Zero-point isotope shift between ²⁸Si¹³⁰Te and ²⁹Si¹³⁰Te

The ¹Σ⁺ state of ²⁸Si¹³⁰Te, not rotating, is modelled in cm⁻¹ on the whole line by

H = −1.43535 d²/dx² + V, V = 39770y² + 1400y³ + 1000y⁴ − 800y⁵, y = 1 − e⁻ˣ < 1.

Here x = 1.4(r − 2.295) for a bond length r in Å, and the reduced mass 23.0194 u gives the kinetic coefficient K = 1.43535. V was fitted to CCSD(T)/def2-TZVPP energies from 2.06 to 2.60 Å (rms error 0.9 cm⁻¹ about its unrounded minimum) and made to keep a single well outside that range; the rounded numbers define H.

For ²⁹Si¹³⁰Te (reduced mass 23.6919 u) V is the same and K = 1.39461. With E(K) the lowest eigenvalue, bound Δ = E(1.43535) − E(1.39461), and the rms spread of r in ²⁸Si¹³⁰Te. All claims are about this model, not about experiment.

Bounds, including derived ones and any figure marked "at least", are rounded outwards (lower ones down, upper ones up). Percentages of Δ come from the printed bounds, and ⟨V⟩ is the printed upper bound less the kinetic energy.

Sturm's theorem gives V ≥ 39430(y + 9×10⁻⁵)² − 0.04, a Morse curve, so at each K used below

E(K) ≥ 1.00009√(39430K) − K/4 − 0.04.

This is 237.52 for ²⁸Si¹³⁰Te and 234.13 for ²⁹Si¹³⁰Te. The state exp(−px − be⁻ˣ) has kinetic energy Kp/2. For ²⁸Si¹³⁰Te, p = 166.03 and b = 166.5 give 119.155580 and ⟨V⟩ ≈ 119.446689, so E ≤ 238.602269, with energy variance 0.3142. For ²⁹Si¹³⁰Te, p = 168.53 and b = 169 give 117.516812 and ⟨V⟩ ≈ 117.679473, so E ≤ 235.196285, with energy variance 0.3519. From V ≥ 39400y², the next levels are at least 710.1 and 700. Temple's inequality subtracts 0.3142/471.50 and 0.3519/464.80, leaving the lower bounds 238.601601 and 235.195527.

Subtracting gives 2.3 ≤ Δ ≤ 4.5 with the Morse bound. But H is linear in K, so E(K) is concave, and the slope Δ/0.04074 lies between those of chords reaching a distance h further out on either side, to fictitious masses. Errors in E are then multiplied by 0.04074/h, while curvature costs more as h grows. With h = 0.2, the Morse formula gives E(1.63535) ≥ 253.5 and E(1.19461) ≥ 216.71, so

(253.5 − 238.602269)/0.2 ≤ Δ/0.04074 ≤ (235.196285 − 216.71)/0.2, or 3.03 ≤ Δ ≤ 3.77.

The table repeats this with three grades of bound on E, each also calculated at the fictitious masses. The last multiplies the trial state by a sextic in y (5 ms per mass), which gives [238.6020334, 238.6020335] and [235.1960110, 235.1960111] for the two real ones.

Δ from | Morse | Temple | Temple, 7 functions
subtraction | [2.3, 4.5] | [3.4053, 3.4068] | [3.4060223, 3.4060225]
h = 0.7 | [2.9, 4.1] | [3.04, 4.03] | [3.04, 4.03]
h = 0.2 | [3.03, 3.77] | [3.27, 3.57] | [3.27, 3.57]
h = 0.06 | [2.5, 4.2] | [3.34, 3.47] | [3.34, 3.47]
h = 0.01 | [−1.1, 7.8] | [3.372, 3.440] | [3.375, 3.437]
h = 0.003 | [−12, 19] | [3.370, 3.443] | [3.379, 3.433]

With the Morse bound, chords at h = 0.2 narrow the width from 65% of Δ to 22%. With Temple's, subtraction (0.044% of Δ) beats the best chords (2.0%, at h = 0.01). With 7 functions, subtraction (5.9×10⁻⁶% of Δ) beats the best chords (1.6%, at h = 0.003). The table's best ends give 3.4060223 ≤ Δ ≤ 3.4060225 cm⁻¹. The harmonic rule √39770·(√1.43535 − √1.39461) = 3.41511 is too high by at least 0.0090; less the Morse term 0.04074/4 it is 3.40493, too low by at least 0.0010.

The slope dE/dK is ⟨−d²/dx²⟩. Chords to K = 1.43535 ± 0.001, with 11 functions, put it between 82.99 and 83.02, so Heisenberg's inequality gives Var x ≥ 1/(4·83.02). In the other direction, the sum rule Σₙ(Eₙ − E₀)|x₀ₙ|² = 1.43535 gives Var x ≤ 1.43535/(E₁ − E₀). From V ≥ 39400y², E₂ ≥ 1180, and Lehmann's method with 10 functions proves E₁ − E₀ ≥ 475.225. Dividing by the scale 1.4 Å⁻¹, the rms spread of r in ²⁸Si¹³⁰Te lies in [3.9196, 3.9256] pm. A grid solution has 3.9228 pm, with 0.28% of the sum rule beyond n = 1 (both uncertified). The harmonic value 3.91478 pm is too low by at least 0.0048 pm.

Gaps and ratios use the printed bounds unless stated. Intermediate decimals and uncertified values are each rounded from full precision.